Proving the ground-state spin of a linear σ bridge between a t₂g³ ion with an empty e_g orbital and an e_g³ ion as the crystal field varies

The cluster has seven orbitals and eight electrons, with model parameters in eV:
- ion A: orbitals xz, yz, xy and z² at ε = −5, with z² raised by 1; U = 6, J = 1
- ligand L: orbital z at ε = −4; U = 4
- ion B: orbitals z² and x²−y² at ε = −8, with z² raised by 1; U = 6, J = 1
Each atom has Σ εᵢnᵢ + U Σ nᵢ↑nᵢ↓, plus Kanamori's (U − 5J/2)nᵢnⱼ − 2J Sᵢ·Sⱼ + J(c†ᵢ↑c†ᵢ↓cⱼ↓cⱼ↑ + h.c.) for each pair of its orbitals. The hopping −t Σσ (c†ᵢσ cⱼσ + h.c.) has t = 1.5 for A(z²)–L(z) and B(z²)–L(z).

Let H(λ) be this Hamiltonian with λ eV added to the level of A(xz). E(S) is the finite model's lowest energy with eight electrons and total spin S. Which spin is lowest at each point of 0.5 ≤ λ ≤ 2?

Lower bounds are rounded down, intervals where the spin is proved are rounded inwards, and those that contain a crossing outwards. Percentages come from the printed intervals.

Values on a grid prove nothing in between, but each E is a minimum of functions linear in λ, and so is concave. It therefore lies above the chord through any two lower bounds, between their points, and below the straight line ⟨H(λ)⟩ of any one trial state, whose slope is that state's occupation of the raised orbitals. The lower bounds below come from verified Cholesky factorizations (the numbers of multiplets are 588 for S = 1 and 140 for S = 2; 1.4 s in all), and the lines from the lowest state at each point, rounded upwards.

λ | E(1) ≥ | line above E(1) | E(2) ≥ | line above E(2) | other spins ≥
0.5 | −20.4990 | −20.9989 + 1.0001λ | −20.5391 | −21.039 + 1.0001λ | −17.6327
1 | −19.9990 | −20.9989 + 1.0001λ | −20.0391 | −21.039 + 1.0001λ | −17.4943
1.3 | −19.6990 | −20.9989 + 1.0001λ | −19.7391 | −21.039 + 1.0001λ | −17.4519
1.4 | −19.6242 | −19.6248 + 0.0005λ | −19.6391 | −21.039 + 1.0001λ | −17.4412
1.417 | −19.6242 | −19.6248 + 0.0005λ | −19.6221 | −21.039 + 1.0001λ | −17.4395
1.5 | −19.6242 | −19.6248 + 0.0005λ | −19.5580 | −19.5584 + 0.0003λ | −17.4318
2 | −19.6240 | −19.6246 + 0.0004λ | −19.5579 | −19.5583 + 0.0003λ | −17.3979

Between λ = 1.4 and 1.417, the chord under E(1) minus the line −21.039 + 1.0001λ above E(2) goes from 0.01466 to −0.0023417, which gives S = 2 from 1.4 up to 1.41465. The points were chosen one at a time, each near the middle of a long stretch that was still open. Using every interval's chords and the lines from its two ends, they decide this much:

point added | proved | share of the range left open
0.5 and 2 | S = 2 on (0.5, 0.59); S = 1 on (1.9, 2) | 87%
1 | S = 2 on (0.5, 1.06); S = 1 on (1.87, 2) | 54%
1.5 | S = 2 on (0.5, 1.15); S = 1 on (1.44, 2) | 19%
1.3 | S = 2 on (0.5, 1.36); S = 1 on (1.43, 2) | 4.7%
1.4 | S = 2 on (0.5, 1.4146); S = 1 on (1.4186, 2) | 0.27%
1.417 | S = 2 on (0.5, 1.41465); S = 1 on (1.41501, 2) | 0.024%

The quintet and the triplet cross somewhere in 1.41465 ≤ λ ≤ 1.41501. At λ = 1.417 their lines' slopes are 1.0001 and 0.0005, so raising λ favours the triplet.